A sum of squares for two coupled anharmonic coordinates

(a) A particle in two dimensions has H = −∇² + V with V = 2x⁴ + x³y/4 + y⁴ + 4y² (ħ²/2m = 1). E₀ is its lowest energy. Enclose E₀ between a sum of squares and a Gaussian.
(b) As in (a), with V = 2x⁴ + x³y/2 + y⁴ + 4y².
(c) As in (a), with V = 2x⁴ + x³y + y⁴ + 4y².

Bounds are rounded outwards (lower ones down, upper ones up). Gaps and percentages come from the rounded numbers as printed.

(a) For any real vector field W, H = ΣAᵢ†Aᵢ + U with Aᵢ = ∂ᵢ + Wᵢ and U = V + div W − |W|². So E₀ ≥ min U.

W = (3x/2, 3y/2) has div W = 3 and |W|² = 9x²/4 + 9y²/4, so
  U = 2x⁴ + x³y/4 + y⁴ − 9x²/4 + 7y²/4 + 3
    = 2(x² + xy/16 − y²/4 − 9/16)² + (7/8)(xy/28 + y² + 3/28)² + (111/112)(xy + 5/74)² + y² + 5571/2368
and E₀ ≥ 5571/2368 > 2.352.

W = (5x/4, 2y) has div W = 13/4 and |W|² = 25x²/16 + 4y², so
  U = 2x⁴ + x³y/4 + y⁴ − 25x²/16 + 13/4
    = 2(x² + xy/16 − y²/4 − 25/64)² + (7/8)(xy/28 + y² − 25/112)² + (111/112)(xy + 25/444)² + 5147/1776
and E₀ ≥ 5147/1776 > 2.898.

Upper bound. Let ψ² be Gaussian with covariance C = [[α, κ], [κ, β]] and mean 0, so that its kinetic energy is tr C⁻¹/4. Here ⟨V⟩ = 6α² + 3ακ/4 + 3β² + 4β. With α = 3/10, β = 1/5 and κ = 0, E₀ ≤ (5/6 + 5/4) + (27/50 + 3/25 + 4/5) = 1063/300 < 3.544.

So 2.898 ≤ E₀ ≤ 3.544, a gap of 18% of the zero-point energy. Numerically (uncertified) E₀ ≈ 3.4944. On the same scale the lower bounds 2.352 and 2.898 miss it by 33% and 17%, and the upper by 1.4%.

(b) W = (3x/2, 3y/2) has div W = 3 and |W|² = 9x²/4 + 9y²/4, so
  U = 2x⁴ + x³y/2 + y⁴ − 9x²/4 + 7y²/4 + 3
    = 2(x² + xy/8 − y²/4 − 9/16)² + (7/8)(xy/14 + y² + 3/28)² + (27/28)(xy + 5/36)² + y² + 449/192
and E₀ ≥ 449/192 > 2.338.

W = (4x/3, 2y) has div W = 10/3 and |W|² = 16x²/9 + 4y², so
  U = 2x⁴ + x³y/2 + y⁴ − 16x²/9 + 10/3
    = 2(x² + xy/8 − y²/4 − 4/9)² + (7/8)(xy/14 + y² − 16/63)² + (27/28)(xy + 32/243)² + 6266/2187
and E₀ ≥ 6266/2187 > 2.865.

W = (5x/4 + y/40, x/40 + 17y/8) has div W = 27/8 and |W|² = 2501x²/1600 + 27xy/160 + 3613y²/800, so
  U = 2x⁴ + x³y/2 + y⁴ − 2501x²/1600 − 27xy/160 − 413y²/800 + 27/8
    = 2(x² + xy/8 − y²/40 − 2517/6400)² + (799/800)(5xy/799 + y² − 36837/127840)² + (549/7990)(xy + 11/48)² + x²/100 + y²/50 + 23833/8000
and E₀ ≥ 23833/8000 > 2.979.

Upper bound. Here ⟨V⟩ = 6α² + 3ακ/2 + 3β² + 4β. With α = 3/10, β = 1/5 and κ = −1/125, E₀ ≤ (3125/3746 + 9375/7492) + (27/50 − 9/2500 + 3/25 + 4/5) < 3.542.

So 2.979 ≤ E₀ ≤ 3.542, a gap of 16% of the zero-point energy. Numerically (uncertified) E₀ ≈ 3.4934. On the same scale the lower bounds 2.338, 2.865 and 2.979 miss it by 33%, 18% and 15%, and the upper by 1.4%.

(c) W = (3x/2, 3y/2) has div W = 3 and |W|² = 9x²/4 + 9y²/4, so
  U = 2x⁴ + x³y + y⁴ − 9x²/4 + 7y²/4 + 3
    = 2(x² + xy/4 − y²/4 − 9/16)² + (7/8)(xy/7 + y² + 3/28)² + (6/7)(xy + 5/16)² + y² + 291/128
and E₀ ≥ 291/128 > 2.27.

W = (x, 2y) has div W = 3 and |W|² = x² + 4y², so
  U = 2x⁴ + x³y + y⁴ − x² + 3
    = 2(x² + xy/4 − y²/4 − 1/4)² + (7/8)(xy/7 + y² − 1/7)² + (6/7)(xy + 1/6)² + 17/6
and E₀ ≥ 17/6 > 2.83.

W = (4x/3 + y/15, x/15 + 13y/6) has div W = 7/2 and |W|² = 401x²/225 + 7xy/15 + 4229y²/900, so
  U = 2x⁴ + x³y + y⁴ − 401x²/225 − 7xy/15 − 629y²/900 + 7/2
    = 2(x² + xy/4 − y²/24 − 401/900)² + (287/288)(6xy/287 + y² − 334/861)² + (71/1722)(xy − 3/50)² + 79727/27000
and E₀ ≥ 79727/27000 > 2.95.

Upper bound. Here ⟨V⟩ = 6α² + 3ακ + 3β² + 4β. With α = 3/10, β = 1/5 and κ = −3/250, E₀ ≤ (3125/3741 + 3125/2494) + (27/50 − 27/2500 + 3/25 + 4/5) < 3.54.

So 2.95 ≤ E₀ ≤ 3.54, a gap of 17% of the zero-point energy. Numerically (uncertified) E₀ ≈ 3.489. On the same scale the lower bounds 2.27, 2.83 and 2.95 miss it by 35%, 19% and 15%, and the upper by 1.5%.